Frustrating spins 5/2 on a centred triangle

All 4 sites have spin s = 5/2. H = Σ J Sᵢ·Sⱼ over 6 bonds:
J = 3 on 1–2
J = 1 on 2–3, 2–4
J = x on 1–3, 1–4, 3–4
As x rises from 0, bound the first point x* at which the ground state's total spin changes.

Bounds are rounded outwards (lower ones down, upper ones up), and the intercepts and slopes of the states' lines are rounded up. Percentages come from the printed bounds.

Write H = A + xB. For x ≤ 0, Lieb–Mattis applies to the sublattices {1,3,4} and {2}, of spins 3×5/2 = 15/2 and 5/2, so S = 5. Let E be the lowest energy with S = 5, and F that of the other 10 sectors. Certified diagonalization (<0.1 s) gives, at x = 0:
S | multiplets | energy ≥ | slope ⟨B⟩ ≤
1 | 15 | −27.803 | −5.561
2 | 21 | −29.772 | −1.186
3 | 24 | −31.899 | 4.240
4 | 24 | −34.113 | 10.695
5 | 21 | −36.382 | 18.166
6 | 15 | −27.276 | 17.608
7 | 10 | −16.218 | 17.258
8 | 6 | −2.940 | 17.310
The 3 sectors left out have energy ≥ −26.251.

Split B into solvable pieces, with S(…) summing spins:
  0.5 S(1,3,4)² ≥ 0.5×(1/2)×(3/2) = 0.375
Subtract the squares' s(s+1) terms, 1.5×8.75 = 13.125. So B ≥ 0.375 − 13.125 = −12.75. By Weyl, F ≥ −34.113 − 12.75x while E's state at x = 0 gives E ≤ −36.381 + 18.166x, so x* ≥ 2.268/30.916 ≥ 0.0733.

E and F are concave, so they lie above their chords and below their states' lines ⟨A⟩ + x⟨B⟩. The spin holds while one of E's lines is under F's chords, and has changed once one of F's lines is under E's chords. A coarse scan first finds the spin changed at x = 0.5, so start there.
x = 0.5: E ≥ −27.444 with line −36.152 + 17.419x, and F ≥ −30.666 (S = 1) with line −27.676 − 5.978x.
  −36.381 + 18.166x minus F's chord is −2.268 at 0 and 3.368 at 0.5, so x* ≥ 0.5×2.268/5.636 ≥ 0.20.
  S = 4's line from x = 0, −34.112 + 10.695x, minus E's chord is 2.27 at 0 and −1.3205 at 0.5, so x* ≤ 0.5×2.27/3.5905 ≤ 0.32.
x = 0.25: E ≥ −31.869 with line −36.346 + 17.915x, and F ≥ −31.466 (S = 4) with line −34.079 + 10.459x.
  [0, 0.25] is safe: at worst, at 0.25, −31.867 < −31.466.
  −36.346 + 17.915x minus F's chord is −0.40125 at 0.25 and 3.2775 at 0.5, so x* ≥ 0.25 + 0.25×0.40125/3.67875 ≥ 0.277.
  −34.079 + 10.459x minus E's chord is 0.40475 at 0.25 and −1.4055 at 0.5, so x* ≤ 0.25 + 0.25×0.40475/1.81025 ≤ 0.306.
x = 0.32: E ≥ −30.6178 with line −36.3171 + 17.8107x, and F ≥ −30.7364 (S = 4) with line −34.0521 + 10.3618x.
  −36.3171 + 17.8107x minus F's chord is −0.398425 at 0.25 and 0.118724 at 0.32, so x* ≥ 0.25 + 0.07×0.398425/0.517149 ≥ 0.3039.
  −34.0521 + 10.3618x minus E's chord is 0.40735 at 0.25 and −0.118524 at 0.32, so x* ≤ 0.25 + 0.07×0.40735/0.525874 ≤ 0.3043.

So 0.3039 ≤ x* ≤ 0.3043. The width is 0.13% of the lower end, and Weyl's bound reached 24% of that end. To first order in x, S = 4 would cross at (−34.113 + 36.382)/(18.166 − 10.695) ≈ 0.304. Classical spins start to cant near 0.333. Further diagonalization finds a ground state with S = 4 at x = 0.305; S = 1 at x = 0.5; S = 0 at x = 1, 1.5 and 2; S = 1 at x = 3; S = 2 at x = 5 and 10.